Which solvable potential comes closest to a hollow exponential well?

In the continuum in three dimensions, H = −∇² + V(r) (ħ = 1, mass ½), with V(r) = −100r e^(−r). With n radial nodes, bound the levels (n = 0, ℓ = 0), (n = 0, ℓ = 1), (n = 1, ℓ = 0) and (n = 1, ℓ = 1) by pointwise comparison with solvable potentials. Errors, in brackets, are relative to the binding energy.

Bounds are rounded outwards (lower ones down, upper ones up). Errors and the gap come from the printed numbers.

Let U be V plus the centrifugal term. If U − W ≥ c everywhere, min–max puts each level above c plus W's level, and U − W ≤ c puts it below. Each c is proved in interval arithmetic, for rounded parameters. Only some of the forms tried are listed. On each side the last is the best, leaving aside any that barely improves on a simpler one. Errors are measured from the middle of the node count's interval.

For n = 0, ℓ = 0, U = −100r e^(−r), and a validated node count gives −32.590 < E < −32.589.
- The Coulomb form, W = s(s − 1)/r² − b/r, has the level −b²/(2n + 2s)². With s = 1 and b = 1.9: W = −1.9/r and U − W ≥ −34.94, tightest at r ≈ 1.0. Adding −(1.9/2)² ≈ −0.90 gives E ≥ −35.9 (10%).
- The Morse form, W = α²b²(e^(−2α(r − s)) − 2e^(−α(r − s))), has the level −α²(b − n − ½)² if b > n + ½, on the whole line, which only lowers it. With α = 0.7, s = 0.994 and b = 8.62: W = 36.409156[e^(−1.4(r − 0.994)) − 2e^(−0.7(r − 0.994))] and U − W ≥ −0.394, tightest at r ≈ 0 and 1.1. Adding −(0.7·8.12)² ≈ −32.308 gives E ≥ −32.71 (0.37%).
- From below, the search found no gain from moving s away from 1 in the Coulomb form.
- Kratzer, with s = 8.5 and b = 119: W = 63.75/r² − 119/r and U − W ≤ 18.89, tightest at r ≈ 1.1. Adding −(119/17)² ≈ −49.00 gives E ≤ −30.1 (7.6%).
- The pseudoharmonic form, W = s(s − 1)/r² + b²r², has the level b(4n + 2s + 1). With s = 2.62 and b = 2.12: W = 4.2444/r² + 4.4944r² and U − W ≤ −45.449, tightest at r ≈ 0.83 and 1.6. Adding 2.12·6.24 ≈ 13.229 gives E ≤ −32.22 (1.1%).
The gap is 1.5%. This is how far the two best curves lie from U:
r | 0.45 | 0.76 | 1.1 | 1.5 | 1.9
probability inside r | 2% | 15% | 49% | 85% | 98%
Morse, below | 0.290 | 0.107 | 0.001 | 0.095 | 0.355
pseudoharmonic, above | 5.114 | 0.038 | 0.113 | 0.019 | 0.370

For n = 0, ℓ = 1, U = −100r e^(−r) + 2/r², and a validated node count gives −30.598 < E < −30.597.
- Coulomb, with s = 2 and b = 6.91: W = 2/r² − 6.91/r and U − W ≥ −30.41, tightest at r ≈ 1.2. Adding −(6.91/4)² ≈ −2.98 gives E ≥ −33.4 (9.2%).
- Morse, with α = 0.82, s = 1.09 and b = 6.65: W = 29.735209[e^(−1.64(r − 1.09)) − 2e^(−0.82(r − 1.09))] and U − W ≥ −5.27, tightest at r ≈ 1.5. Adding −(0.82·6.15)² ≈ −25.432 gives E ≥ −30.71 (0.37%).
- Kratzer, with s = 8.87 and b = 123: W = 69.8069/r² − 123/r and U − W ≤ 19.29, tightest at r ≈ 1.2 and 4.0. Adding −(123/17.74)² ≈ −48.07 gives E ≤ −28.7 (6.2%).
- Pseudoharmonic, with s = 3.05 and b = 2.12: W = 6.2525/r² + 4.4944r² and U − W ≤ −45.461, tightest at r ≈ 0.83 and 1.6. Adding 2.12·7.1 ≈ 15.052 gives E ≤ −30.40 (0.65%).

For n = 1, ℓ = 0, U = −100r e^(−r), and a validated node count gives −24.850 < E < −24.849.
- Coulomb, with s = 1 and b = 6.88: W = −6.88/r and U − W ≥ −30.44, tightest at r ≈ 1.2. Adding −(6.88/4)² ≈ −2.96 gives E ≥ −33.4 (34%).
- Morse, with α = 0.7, s = 0.99 and b = 8.67: W = 36.832761[e^(−1.4(r − 0.99)) − 2e^(−0.7(r − 0.99))] and U − W ≥ −0.001, tightest at r ≈ 0, 1.2 and ∞. Adding −(0.7·7.17)² ≈ −25.190 gives E ≥ −25.20 (1.4%).
- Kratzer, with s = 8.86 and b = 125: W = 69.6396/r² − 125/r and U − W ≤ 19.67, tightest at r ≈ 1.2 and 3.9. Adding −(125/19.72)² ≈ −40.18 gives E ≤ −20.5 (18%).
- Pseudoharmonic, with s = 2.32 and b = 1.93: W = 3.0624/r² + 3.7249r² and U − W ≤ −42.71, tightest at r ≈ 0.63 and 1.9. Adding 1.93·9.64 ≈ 18.605 gives E ≤ −24.10 (3.0%).

For n = 1, ℓ = 1, U = −100r e^(−r) + 2/r², and a validated node count gives −22.728 < E < −22.727.
- Coulomb, with s = 2 and b = 13.8: W = 2/r² − 13.8/r and U − W ≥ −24.82, tightest at r ≈ 1.3. Adding −(13.8/6)² ≈ −5.29 gives E ≥ −30.2 (33%).
- Morse, with α = 0.79, s = 1.1 and b = 7.36: W = 33.80724736[e^(−1.58(r − 1.1)) − 2e^(−0.79(r − 1.1))] and U − W ≥ −1.557, tightest at r ≈ 0.66 and 2.3. Adding −(0.79·5.86)² ≈ −21.431 gives E ≥ −22.99 (1.2%).
- Pseudoharmonic, with s = 2.84 and b = 1.96: W = 5.2256/r² + 3.8416r² and U − W ≤ −43.177, tightest at r ≈ 0.65 and 1.9. Adding 1.96·10.68 ≈ 20.933 gives E ≤ −22.24 (2.1%).
- The Pöschl–Teller form, W = α²s(s − 1)/sinh²(αr) − α²b(b + 1) sech²(αr), has the level −α²(b − s − 2n)² if b > s + 2n. With α = 0.3, s = 3.07 and b = 25.9: W = 0.571941/sinh²(0.3r) − 62.7039 sech²(0.3r) and U − W ≤ 16.668, tightest at r ≈ 0.78 and 2.1. Adding −(0.3·20.83)² ≈ −39.050 gives E ≤ −22.38 (1.5%).

By these comparisons, the step from (n = 0, ℓ = 1) up to (n = 1, ℓ = 0) is between 5.2 and 6.7, which proves their order.